A lower bound worked in full for sulfur dioxide (SO₂), (4e, 3o)

The model geometry is C2v, with these bond lengths in Å: each S–O 1.45. Angle: O1–S–O2 119°. H is the Coulomb Hamiltonian of 4 electrons in the 3 natural orbitals of a ¹A₁ CASSCF/def2-TZVP solution, with 14 inner orbitals (8 a₁, 1 b₁, 5 b₂) kept full.

Orbitals (C2v labels; main atomic weights):
1 (b₁): π(S–O); O 2p 51%, S 3p 47%
2 (a₂): nonbonding π; O 2p 96%
3 (b₁): π*(S–O); S 3p 50%, O 2p 47%

With E_pq = Σ_σ a†_pσ a_qσ, and leaving out the constant energy of the nuclei and inner orbitals, H = Σ h_pq E_pq + ½ Σ (pq|rs)(E_pq E_rs − δ_qr E_ps). The integrals below, rounded to whole millihartrees (mEh), define this finite model, whose lower bounds say nothing about the continuum. Those not related to them by permutation symmetry are zero.
h₁₁ = −1739, h₂₂ = −1650, h₃₃ = −1375, h₁₃ = −63
(11|11) = 417, (22|22) = 471, (33|33) = 452, (11|22) = 411, (11|33) = 423, (22|33) = 439
(12|12) = 154, (13|13) = 100, (23|23) = 149
(11|13) = 5, (12|23) = 139, (13|22) = 85, (13|33) = 32

Enclose its lowest singlet energy E by a trial state and a certificate short enough to check.

Energy bounds are rounded outwards (lower ones down, upper ones up), and floors on eigenvalues are rounded down. Gaps come from the printed energies.

The determinant Φ with occupations |220⟩ has E₀ = 2h₁₁ + 2h₂₂ + (11|11) + (22|22) + 4(11|22) − 2(12|12) = −4554. These orthogonal functions have its spin:
E₃₂²Φ/2, with coupling to Φ (23|23) = 149, lies −2h₂₂ + 2h₃₃ − (22|22) + (33|33) − 4(11|22) + 4(11|33) + 2(12|12) − 2(13|13) = 687 above it
E₃₁²Φ/2, with coupling to Φ (13|13) = 100, lies −2h₁₁ + 2h₃₃ − (11|11) + (33|33) − 4(11|22) + 4(22|33) + 2(12|12) − 2(23|23) = 885 above it
On Φ and these, H − E₀ has the lower triangle [0; 149, 687; 100, 154, 885]. The coefficients 1, −0.19, −0.08 give E ≤ −4554 − 37.4737/1.0425 ≤ −4589.94. Full CI, which is numerically exact, gives E ≤ −4589.956, so the correlation energy E₀ − E is 35.956 mEh.

On 4 electrons, H is a sum over pairs of K = (h + h′)/3 + v, where h and h′ act on the pair's two electrons and v is their repulsion. A singlet has on average 3 singlet and 3 triplet pairs. Each costs at least K's lowest eigenvalue for its spin (the D condition). The normalized pair 11 has 2×(−1739)/3 + 417 = −742.3, and 12 has (−1739 − 1650)/3 + 411 ± 154. Here are K's blocks, as rounded lower triangles, each with a floor on its eigenvalues that was proved by exact elimination.
Singlet 11, 13, 22, 33: [−742.3; −22.6, −515.0; 154.0, 196.6, −629.0; 100.0, 15.6, 149.0, −464.7] ≥ −903.5
Singlet 12, 23: [−564.7; 203.0, −420.3] ≥ −708.0
Triplet 12, 23: [−872.7; 75.0, −718.3] ≥ −903.2
Triplet 13: −715.0
So E ≥ −3×903.5 − 3×903.2 = −5420.1, a gap of 2309% of the correlation energy.

Holes give the Q condition. The full shell has the Fock elements F₁₁ = −1739 + 417 + 2×411 − 154 + 2×423 − 100 = 92, F₂₂ = −1650 + 471 + 2×411 − 154 + 2×439 − 149 = 218, F₃₃ = −1375 + 452 + 2×423 − 100 + 2×439 − 149 = 552 and F₁₃ = 5, and the energy tr(h + F) = −3902. Its 2 holes have −F for h and the same repulsion, and form one singlet pair.
Singlet 11, 13, 22, 33: [233.00; 0, −121.00; 154.00, 196.58, 35.00; 100.00, 38.18, 149.00, −652.00] ≥ −687.96
Singlet 12, 23: [255.00; 219.00, −182.00] ≥ −272.86
So E ≥ −3902 − 687.96 = −4589.96, which is exact but for rounding, since any state of one pair is allowed.